A donor off centre in a square quantum well

An electron between hard walls at z = 0 and 0.5 has H = ½p² − 1/r, with r measured from z = 0.125 on the axis, in effective atomic units. In the continuum, enclose E, the lowest level with L_z = 0, measured from 2π².

Bounds are rounded outwards (lower ones down, upper ones up), with the costs Δ rounded down, and θ and the lowest K up. Percentages come from the printed bounds, and the one after “at most” is rounded up.

With ρ the distance in the plane, 1/r ≤ 1/ρ gives the two-dimensional level n = 1/2, E ≥ −2.

Subband n is sin(nπz/0.5). The next six subbands, 2, 3, 4, 5, 6 and 7, cost 3, 8, 15, 24, 35 and 48 times 2π² more than the lowest, or at least Δ = 59.2, 157, 296, 473, 690 and 947. Hydrogen's ground state gives ⟨1/r⟩ ≤ √(2⟨K⟩) for the whole kinetic energy K. The ratio of that bound to K's excess over the threshold falls as K grows. So in the higher subbands it is greatest at their lowest K, about 79, where it's √158/59.2 ≤ θ = 0.22. So 0.78Δ is left after the attraction. Let V(ρ) be the elements of 1/r from the lowest subband, with V₁ the diagonal one. Keeping that subband alone, the planar well of depth V₁ bounds E from above. Completing a square with each higher subband's remaining cost gives the deeper well W = V₁ + ΣV²/(0.78Δ), which bounds it from below. The table shows three of the V. Its W sums five, unrounded, and charges the rest of the variance to the sixth Δ.
ρ | 1/ρ | V₁ | V to 2 | V to 3 | V to 4 | variance of 1/r | W | 0.78/ρ + 0.42
0.02 | 50.0 | 12.8 | 9.1 | 3.4 | −1.3 | 130 | 14.7 | 39.4
0.03 | 33.3 | 11.2 | 7.0 | 2.1 | −1.1 | 68 | 12.3 | 26.4
0.05 | 20.0 | 9.16 | 4.6 | 0.89 | −0.83 | 25 | 9.63 | 16.0
0.09 | 11.1 | 6.90 | 2.4 | 0.078 | −0.42 | 6.2 | 7.03 | 9.09
0.1 | 10.0 | 6.51 | 2.1 | 0.0025 | −0.36 | 4.6 | 6.61 | 8.22
0.2 | 5.00 | 4.15 | 0.66 | −0.13 | −0.062 | 0.45 | 4.15 | 4.32
0.4 | 2.50 | 2.35 | 0.13 | −0.045 | 2.2e-4 | 0.020 | 2.35 | 2.37
0.7 | 1.43 | 1.40 | 0.030 | −0.012 | 0.0014 | 0.0010 | 1.40 | 1.53
1 | 1.00 | 0.989 | 0.011 | −0.0043 | 6.8e-4 | 1.3e-4 | 0.989 | 1.20
2 | 0.500 | 0.499 | 0.0014 | −5.8e-4 | 1.1e-4 | 2.3e-6 | 0.499 | 0.810
The last column is proved to exceed W, so E ≥ −0.42 − 0.78²/(2·0.5²) ≥ −1.64. The mean squared separation along z is 0.25·(7/48 − 0.5/π²) ≈ 0.0238, so far out V₁ ≈ 1/ρ − 0.0119/ρ³.

Fine staircases put V₁'s level between −1.2202 and −1.2164, so E ≤ −1.2164. All the V² add up to the variance of 1/r in the lowest subband, so W's sum can stop after a few terms, with the remainder charged to the next Δ:
terms | next Δ | lower | gap/binding | seconds
0 | 59.2 | −1.2432 | 2.2% | 0.7
1 | 157 | −1.2380 | 1.8% | 0.7
2 | 296 | −1.2368 | 1.7% | 0.7
3 | 473 | −1.2363 | 1.6% | 0.7
5 | 947 | −1.2360 | 1.6% | 0.7
So one subband misses at most 1.7% of the binding energy, which is taken at the upper bound. The staircases' own error is 19% of the last gap.

The one-subband state has ⟨ρ⟩ ≈ 0.726 and ⟨V₁⟩ ≈ 2.05, and ⟨V²⟩/Δ is 0.66/59.2 ≈ 0.011 for 2, 0.054/157 ≈ 3.4e-4 for 3, 0.016/296 ≈ 5.4e-5 for 4, 0.071/473 ≈ 1.5e-4 for 5 and 0.063/690 ≈ 9.1e-5 for 6 (uncertified).

Scaling the whole geometry, with each E measured from its own subband:
width | θ | lower | upper | gap/binding
0.15 | 0.064 | −1.61814 | −1.61385 | 0.27%
0.3 | 0.13 | −1.41153 | −1.40181 | 0.69%
0.4 | 0.18 | −1.3140 | −1.2997 | 1.1%
0.5 | 0.22 | −1.2360 | −1.2164 | 1.6%
0.6 | 0.26 | −1.1722 | −1.1467 | 2.2%